Order of two Bloch levels at M in a square lattice with plane group p4mm

A particle in the infinite continuum has H = −∇² + V, with

V = −0.8 C₁ − C₂
C₁ = cos 2x + cos 2y
C₂ = cos 2x cos y + cos x cos 2y

Lengths are in units of a/2π and energies of (2πħ/a)²/2m, for a square of side a. Reciprocal vectors G = (h, j) have integer entries, and |G|² = h² + j².

At Bloch vector k = (1/2, 1/2), sector A is even under (x, y) → (−x, y), and odd under (x, −y). Sector B is even under (−x, y) and (−y, −x). Bound their lowest levels, E_A and E_B, and Δ = E_B − E_A.

Bounds are rounded outwards (lower ones down, upper ones up). Percentages, and bounds on Δ for this V, come from the printed numbers.

Term by term, V ≥ v = −(0.8×2 + 1×2) = −3.6.

Sector A has symmetrized waves of kinetic energy 0.5, 2.5, 2.5, …, of which eleven are needed.

function | kinetic energy t | mean square
f₁ = cos(x/2) sin(y/2) | 0.5 | 1/4
f₂ = cos(3x/2) sin(y/2) | 2.5 | 1/4
f₃ = cos(x/2) sin(3y/2) | 2.5 | 1/4
f₄ = cos(3x/2) sin(3y/2) | 4.5 | 1/4
f₅ = cos(5x/2) sin(y/2) | 6.5 | 1/4
f₆ = cos(x/2) sin(5y/2) | 6.5 | 1/4
f₇ = cos(5x/2) sin(3y/2) | 8.5 | 1/4
f₈ = cos(3x/2) sin(5y/2) | 8.5 | 1/4
f₉ = cos(5x/2) sin(5y/2) | 12.5 | 1/4
f₁₀ = cos(x/2) sin(7y/2) | 12.5 | 1/4
f₁₁ = cos(3x/2) sin(7y/2) | 14.5 | 1/4

C₁f₁ = (1/2) f₂ − (1/2) f₃ + (1/2) f₅ + (1/2) f₆
C₂f₁ = −(1/4) f₂ − (1/4) f₃ − (1/4) f₅ + (1/4) f₆ + (1/4) f₇ + (1/4) f₈
Vf₁ = −0.15 f₂ + 0.65 f₃ − 0.15 f₅ − 0.65 f₆ − 0.25 f₇ − 0.25 f₈
C₁f₃ = −(1/2) f₁ + (1/2) f₄ + (1/2) f₇ + (1/2) f₁₀
C₂f₃ = −(1/4) f₁ + (1/4) f₅ + (1/4) f₈ + (1/4) f₉ + (1/4) f₁₀ + (1/4) f₁₁
Vf₃ = 0.65 f₁ − 0.4 f₄ − 0.25 f₅ − 0.4 f₇ − 0.25 f₈ − 0.25 f₉ − 0.65 f₁₀ − 0.25 f₁₁

So f₁ has energy θ = 0.5, and squared couplings (after normalization) w₂ = 0.15² = 0.0225, w₃ = 0.65² = 0.4225, w₅ = 0.15² = 0.0225, w₆ = 0.65² = 0.4225, w₇ = 0.25² = 0.0625 and w₈ = 0.25² = 0.0625. Orthogonal to f₁ and f₃, H ≥ t + v ≥ 2.5 − 3.6 = −1.1. So E = −1.12 is a lower bound if the Schur complement of H − E on f₁ and f₃ is nonnegative. Each other function lowers that by at most the product of its couplings over t + v − E, which leaves 1/4 × [[a, b], [b, c]], with
a = 1.62 − 0.0225/0.02 − 0.445/4.02 − 0.125/6.02 ≥ 0.363
c = 3.62 − 0.16/2.02 − 0.0625/4.02 − 0.2225/6.02 − 0.485/10.02 − 0.0625/12.02 ≥ 3.434
|b| = |0.65 − 0.0375/4.02 − 0.1625/6.02| ≤ 0.614
As a > 0 and ac ≥ b², E_A ≥ −1.12. From above, f₁ + u f₃ has energy (0.5 + 1.3 u + 2.5 u²)/(1 + u²), and u = −0.3 gives E_A ≤ 0.31.

Sector B starts at t = 0.5, 2.5, 4.5, …, of which eight are needed.

function | t | mean square
g₁ = cos(x/2) cos(y/2) | 0.5 | 1/4
g₂ = cos(3x/2) cos(y/2) + cos(x/2) cos(3y/2) | 2.5 | 1/2
g₃ = cos(3x/2) cos(3y/2) | 4.5 | 1/4
g₄ = cos(5x/2) cos(y/2) + cos(x/2) cos(5y/2) | 6.5 | 1/2
g₅ = cos(5x/2) cos(3y/2) + cos(3x/2) cos(5y/2) | 8.5 | 1/2
g₆ = cos(7x/2) cos(y/2) + cos(x/2) cos(7y/2) | 12.5 | 1/2
g₇ = cos(5x/2) cos(5y/2) | 12.5 | 1/4
g₈ = cos(7x/2) cos(3y/2) + cos(3x/2) cos(7y/2) | 14.5 | 1/2

C₁g₁ = (1/2) g₂ + (1/2) g₄
C₂g₁ = (1/4) g₂ + (1/2) g₃ + (1/4) g₄ + (1/4) g₅
Vg₁ = −0.65 g₂ − 0.5 g₃ − 0.65 g₄ − 0.25 g₅
C₁g₂ = g₁ + g₃ + (1/2) g₅ + (1/2) g₆
C₂g₂ = (1/2) g₁ + (1/2) g₂ + (1/4) g₄ + (1/4) g₅ + (1/4) g₆ + (1/2) g₇ + (1/4) g₈
Vg₂ = −1.3 g₁ − 0.5 g₂ − 0.8 g₃ − 0.25 g₄ − 0.65 g₅ − 0.65 g₆ − 0.5 g₇ − 0.25 g₈

Here θ = 0.5, and w₂ = 0.65²×2 = 0.845, w₃ = 0.5² = 0.25, w₄ = 0.65²×2 = 0.845 and w₅ = 0.25²×2 = 0.125. Keeping g₁ and g₂, with E = −0.6 below 4.5 − 3.6:
a = 1.1 − 0.25/1.5 − 0.845/3.5 − 0.125/5.5 ≥ 0.669
c = 5.2 − 0.64/1.5 − 0.125/3.5 − 0.845/5.5 − 1.095/9.5 − 0.125/11.5 ≥ 4.457
|b| = |−1.3 − 0.4/1.5 − 0.325/3.5 − 0.325/5.5| ≤ 1.719
As a > 0 and ac ≥ b², E_B ≥ −0.6. From above, g₁ + u g₂ has energy (0.5 − 2.6 u + 4 u²)/(1 + 2 u²), and u = 0.34 gives E_B ≤ 0.07.

So far −0.91 ≤ Δ ≤ 1.19, which leaves the order open. Now let P project on a sector's n functions of least kinetic energy, listed above or not. Ritz's upper bound ignores the rest. Schur's lower bound keeps the couplings to them, but lowers V to −3.6 among them. Aronszajn's lowers W = V + 3.6 ≥ 0 to WP(PWP)⁻¹PW, and also bounds the second level, which Temple's inequality needs.

sector | n | Ritz (upper) | Schur | Aronszajn | Temple | (upper − best lower)/splitting | time
A | 1 | 0.50 | −1.36 | −1.24 | no bound | 363% | 3 ms
A | 3 | 0.30 | 0.10 | 0.11 | −0.67 | 40% | 3 ms
A | 8 | 0.2191 | 0.2147 | 0.2148 | 0.2000 | 0.90% | 3 ms
A | 19 | 0.215941 | 0.215928 | 0.215928 | 0.215808 | 0.0027% | 5 ms
A | 43 | 0.21593013 | 0.21593012 | 0.21593012 | 0.21593009 | 2.1×10⁻⁶% | 5 ms
B | 1 | 0.50 | −1.58 | −1.35 | no bound | 386% | 3 ms
B | 3 | −0.04 | −0.42 | −0.37 | −0.71 | 69% | 3 ms
B | 7 | −0.2556 | −0.2649 | −0.2643 | −0.3006 | 1.8% | 3 ms
B | 16 | −0.2630062 | −0.2630115 | −0.2630114 | −0.2630782 | 0.0011% | 3 ms

Hence −0.47894153 ≤ Δ ≤ −0.47893632, and B is lower. Among all the levels at this k (uncertified), E_A is shared by bands 2 and 3 and E_B is band 1.

First-order perturbation theory gives Δ = 0, missing the splitting. Second order gives 0.5 − 0.445/2 − 0.445/6 − 0.125/8 ≈ 0.1877 for A, which is provably too low, by about 5.9% of |Δ|. For B it gives 0.5 − 0.845/2 − 0.25/4 − 0.845/6 − 0.125/8 ≈ −0.1415, which is provably too high, by about 25% of |Δ|.

By Hellmann–Feynman, ⟨C⟩ is a level's slope in that term's amplitude. Every term has mean 0 in f₁ and g₁. The means in the converged states are uncertified, and the last column is proved.

term | mean in state A | in state B | Δ without the term
C₁ | 0.47 | 0.90 | [−0.0946, −0.0945]
C₂ | 0.16 | 0.75 | [−0.000001, 0.000001]